20 pairs in 30 levels of a triaxial oscillator, with a coupling of finite range in energy

A grain has 30 twofold levels at ε₁, …, ε₃₀ = 0, 2.1, 2.1, 4.1, 5.2, 7.3, 8.3, 9.3, 10.4, 12.4, 12.4, 14.5, 14.5, 15.5, 16.6, 17.6, 18.6, 19.7, 19.7, 20.7, 21.8, 22.8, 22.8, 24.9, 24.9, 25.9, 26.9, 26.9, 28, 29. With b_i† creating a pair in level i and n_i = b_i†b_i = 0 or 1, H = Σ 2ε_i n_i − Σ G_ij b_i†b_j, where G_ij = 0.6 for |i − j| ≤ 4 and 0 beyond. Bound the lowest energy E of 40 electrons that are all paired (3.0×10⁷ states).

Bounds are rounded outwards (lower ones down, upper ones up). Gaps come from the printed numbers.

The best single filling of 20 levels gives E ≤ 462 − 12 = 450. Second-order perturbation theory lowers that by 0.6²/2.2 + 0.6²/4.2 + 0.6²/4.2 + 0.6²/4.2 + … (10 terms) ≈ 0.780, to 449.220, which the bounds below show to be over E. ⟨H⟩ is linear in the positive matrix P_ij = ⟨b_i†b_j⟩ of trace 20, and a single pair's energies are ≥ −0.94, 2.88, 4.18, 7.53, 9.86, …, so E ≥ 20·(−0.94) = −18.80. Yang's cap of 20·11/30 = 22/3 on P's eigenvalues gives E ≥ (22/3)·(−0.94) + (22/3)·2.88 + (16/3)·4.18 ≥ 36.52.

Projected BCS gives E ≤ 448.402, a gain of 1.598 on the single filling, and gaps are shares of that. Minimizing ⟨H⟩ under more and more conditions that every state obeys (⪰ 0 marks a Gram matrix) gives lower bounds:
(1) P ⪰ 0, ⟨n_i⟩ ≤ 1 and Σ⟨n_i⟩ = 20 (465 moments, 0.2 s): E ≥ 363.871, gap 5290%. This optimum has |P(1,2)| = 1.00, above √((1 − ⟨n₁⟩)(1 − ⟨n₂⟩)) = √((1 − 1.00)(1 − 1.00)), which (2) forbids.
(2) Holes, ⟨b_i b_j†⟩ ⪰ 0 (465 moments, 0.3 s): E ≥ 446.944, gap 91%.
(3) Positive density matrices for all 435 sets of two levels (900 moments, 1 s): E ≥ 446.944, no gain to these digits.
(4) ⟨n_i n_j⟩ ⪰ 0 and Σ_j ⟨n_i n_j⟩ = 20⟨n_i⟩ (900 moments, 1 s): E ≥ 448.223, gap 11%.
(5) The 60 matrices ⟨m b_i†b_j + (1 − m) b_j b_i†⟩ ⪰ 0, with m = n_k or 1 − n_k and i, j ≠ k (900 moments, 5 s): E ≥ 448.223, no gain to these digits.
At (5), dropping (2) gives 448.223, (3) gives 447.153 and (4) gives 447.896.

Some of the moments at some of these optima (uncertified), beside the trial states':
optimum | (1) | (2) | (4) | projected BCS
⟨n₁⟩ | 1.00 | 1.00 | 1.00 | 1.00
⟨n₁₇⟩ | 1.00 | 0.87 | 0.96 | 0.96
⟨n₁₈⟩ | 1.00 | 0.55 | 0.88 | 0.90
⟨n₁₉⟩ | 1.00 | 0.50 | 0.87 | 0.87
⟨n₂₀⟩ | 0.66 | 0.50 | 0.73 | 0.71
⟨n₂₁⟩ | 0.20 | 0.50 | 0.28 | 0.30
⟨n₂₂⟩ | 0.08 | 0.50 | 0.13 | 0.13
⟨n₂₃⟩ | 0.04 | 0.50 | 0.12 | 0.11
⟨n₂₄⟩ | 0.01 | 0.08 | 0.03 | 0.02
⟨n₃₀⟩ | 0.00 | 0.0001 | 0.00 | 2×10⁻⁵
P(20,1) | 0.81 | 0.00 | 0.00 | 4×10⁻⁷
P(20,19) | 0.81 | 0.50 | 0.15 | 0.17
P(20,21) | 0.37 | 0.50 | 0.30 | 0.31
P(20,22) | 0.23 | 0.50 | 0.23 | 0.22
P(20,30) | 0.001 | 0.01 | 0.004 | 0.003
P's top eigenvalue | 20.00 | 3.38 | 1.66 | 1.62

In all, E is 448.223 to 448.402, with the lower bound from step (4), whose own certificate isn't printed. Other sectors are bounded by separate runs of step (5) and of the trial states. A single electron added to level 21 blocks it and brings ε = 21.8, for an energy of 471.140 to 471.213, while 20 pairs have 448.223 to 448.402 and 21 have 491.090 to 491.225. The first minus the mean of the other two, an odd–even difference, is 1.326 to 1.557, so an unpaired electron in this level costs energy.